A local average in the two-species Widom–Rowlinson gas on the NbO net

The infinite NbO net has sites A, B and C in each cell (x,y,z). The bonds are A–B, A–B(−1,−1,0), A–C, A–C(−1,0,−1), B–C(0,1,0), B–C(0,0,−1) and their translates, where a bare letter means cell 0. Each site is empty (0, with n = 0) or holds a particle a or b (n = 1). cᵢⱼ is 1 for two particles of different species and otherwise 0. The Boltzmann weight has a factor (1 − cᵢⱼ) for each bond and (1/4)^nᵢ for each site. Bound ⟨nᵢ⟩ on site A, averaged over the lattice's symmetries, in any periodic Gibbs state.

Bounds are rounded outwards (lower ones down, upper ones up), and the gaps between them come from the printed numbers.

Averaging over lattice symmetries and permuting the species keeps a state Gibbs. In a Gibbs state any finite set of free sites has Boltzmann probabilities given its boundary (the Dobrushin–Lanford–Ruelle equations), but the boundary's distribution is unknown. So any quantity's average lies between its least and greatest conditional mean, and terms that average to zero by symmetry may be added to it first. The tables give these conditional means, with one boundary state for each distinct row of means, and in each ⟨X⟩ is the wanted average. Boundary states that break an exclusion, or leave the free sites no allowed state, cannot occur and are left out.

Let site 0 = A be free, with the boundary 1 = B, 2 = B(−1,−1,0), 3 = C, 4 = C(−1,0,−1). Take X = n₀ and Y = (n₁ + n₂ + n₃ + n₄)/4. By symmetry ⟨X⟩ = ⟨Y⟩.
boundary | odds 0:a:b | X | Y | X − (2/5)(X − Y) | X − (2/17)(X − Y)
0000 | 4:1:1 | 1/3 | 0 | 1/5 | 5/17
000a | 4:1:0 | 1/5 | 1/4 | 0.220 | 0.206
00aa | 4:1:0 | 1/5 | 1/2 | 0.320 | 0.235
00ab | 1:0:0 | 0 | 1/2 | 1/5 | 0.059
0aaa | 4:1:0 | 1/5 | 3/4 | 0.420 | 0.265
0aab | 1:0:0 | 0 | 3/4 | 0.300 | 0.088
aaaa | 4:1:0 | 1/5 | 1 | 0.520 | 5/17
aaab | 1:0:0 | 0 | 1 | 0.400 | 0.118
X − (2/5)(X − Y) is least at 0000 and 00ab, so ⟨X⟩ ≥ 1/5. X − (2/17)(X − Y) is greatest at 0000 and aaaa, so ⟨X⟩ ≤ 5/17.

Let sites 0 = B(−1,−1,0) and 1 = A be free, with the boundary 2 = A(−1,−1,0), 3 = C(−1,0,0), 4 = C(−1,−1,−1), 5 = B, 6 = C, 7 = C(−1,0,−1). Take X = (n₀ + n₁)/2, Y = (n₂ + n₃ + n₄ + n₅ + n₆ + n₇)/6, V = n₀n₁ and W = (n₀n₂ + n₀n₃ + n₀n₄ + n₁n₅ + n₁n₆ + n₁n₇)/6. By symmetry ⟨X⟩ = ⟨Y⟩ and ⟨V⟩ = ⟨W⟩.
boundary | odds 00:0a:0b:a0:aa:b0:bb | X | Y | V | W | X − (6/19)(X − Y) + (3/19)(V − W) | X − (4/15)(X − Y) + (10/11)(V − W)
000000 | 16:4:4:4:1:4:1 | 5/17 | 0 | 1/17 | 0 | 4/19 | 151/561
00000a | 16:4:0:4:1:4:0 | 7/29 | 1/6 | 1/29 | 5/174 | 0.219 | 0.227
0000aa | 16:4:0:4:1:4:0 | 7/29 | 1/3 | 1/29 | 5/87 | 0.267 | 0.245
0000ab | 4:0:0:1:0:1:0 | 1/6 | 1/3 | 0 | 0 | 0.219 | 0.211
000aaa | 16:4:0:4:1:4:0 | 7/29 | 1/2 | 1/29 | 5/58 | 0.315 | 0.263
000aab | 4:0:0:1:0:1:0 | 1/6 | 1/2 | 0 | 0 | 0.272 | 0.256
00a00a | 16:4:0:4:1:0:0 | 1/5 | 1/3 | 1/25 | 1/15 | 0.238 | 0.211
00a00b | 4:0:1:1:0:0:0 | 1/6 | 1/3 | 0 | 1/18 | 4/19 | 0.161
00a0aa | 16:4:0:4:1:0:0 | 1/5 | 1/2 | 1/25 | 1/10 | 0.285 | 0.225
00a0ab | 4:0:0:1:0:0:0 | 1/10 | 1/2 | 0 | 1/30 | 0.221 | 0.176
00a0bb | 4:0:1:1:0:0:0 | 1/6 | 1/2 | 0 | 1/12 | 0.259 | 0.180
00aaaa | 16:4:0:4:1:0:0 | 1/5 | 2/3 | 1/25 | 2/15 | 0.333 | 0.240
00aaab | 4:0:0:1:0:0:0 | 1/10 | 2/3 | 0 | 1/30 | 0.274 | 0.221
00abbb | 4:0:1:1:0:0:0 | 1/6 | 2/3 | 0 | 1/9 | 0.307 | 0.199
0aa0ab | 4:0:0:1:0:0:0 | 1/10 | 2/3 | 0 | 1/15 | 0.268 | 0.191
0aaaaa | 16:4:0:4:1:0:0 | 1/5 | 5/6 | 1/25 | 1/6 | 0.380 | 0.254
0aaaab | 4:0:0:1:0:0:0 | 1/10 | 5/6 | 0 | 1/15 | 0.321 | 0.235
0aabbb | 4:0:1:1:0:0:0 | 1/6 | 5/6 | 0 | 5/36 | 0.355 | 0.218
0ab0ab | 1:0:0:0:0:0:0 | 0 | 2/3 | 0 | 0 | 4/19 | 0.178
0abaaa | 4:1:0:0:0:0:0 | 1/10 | 5/6 | 0 | 1/10 | 0.316 | 0.205
0abaab | 1:0:0:0:0:0:0 | 0 | 5/6 | 0 | 0 | 0.263 | 0.222
aaaaaa | 16:4:0:4:1:0:0 | 1/5 | 1 | 1/25 | 1/5 | 0.427 | 0.268
aaaaab | 4:0:0:1:0:0:0 | 1/10 | 1 | 0 | 1/10 | 0.368 | 0.249
aaabbb | 4:0:1:1:0:0:0 | 1/6 | 1 | 0 | 1/6 | 0.404 | 0.237
aabaab | 1:0:0:0:0:0:0 | 0 | 1 | 0 | 0 | 0.316 | 0.267
X − (6/19)(X − Y) + (3/19)(V − W) is least at 000000, 00a00b and 0ab0ab, so ⟨X⟩ ≥ 4/19. X − (4/15)(X − Y) + (10/11)(V − W) is greatest at 000000, so ⟨X⟩ ≤ 151/561.

Using every such identity gives a linear program for the boundary states' probabilities. Each row below adds one set of free sites, which replaces any that it contains. Gaps are relative to |⟨nᵢ⟩|, which is 0.229 at the last row's midpoint.
region added | unknowns | ⟨nᵢ⟩ ≥ | ⟨nᵢ⟩ ≤ | gap | time
each single site | 13 | 0.200 | 0.295 | 41% | <0.01 s
B(−1,−1,0), A | 91 | 0.210 | 0.240 | 13% | 0.02 s
A, B, A(1,1,0) | 664 | 0.216 | 0.236 | 8.7% | 0.3 s
C(−1,−1,−1), B(−1,−1,0), A | 1,617 | 0.2242 | 0.2331 | 3.9% | 3 s

In row 2, the range is [0.000, 0.295] from one region and its own symmetries alone, [0.204, 0.269] with identities between single sites and [0.210, 0.240] with those between pairs. With the weight (1/4)^(nᵢ) changed to w^(nᵢ), row 2 gives [0.127, 0.132] at w = 1/10, [0.172, 0.186] at w = 1/6, [0.253, 0.315] at w = 2/5 and [0.287, 0.394] at w = 3/5.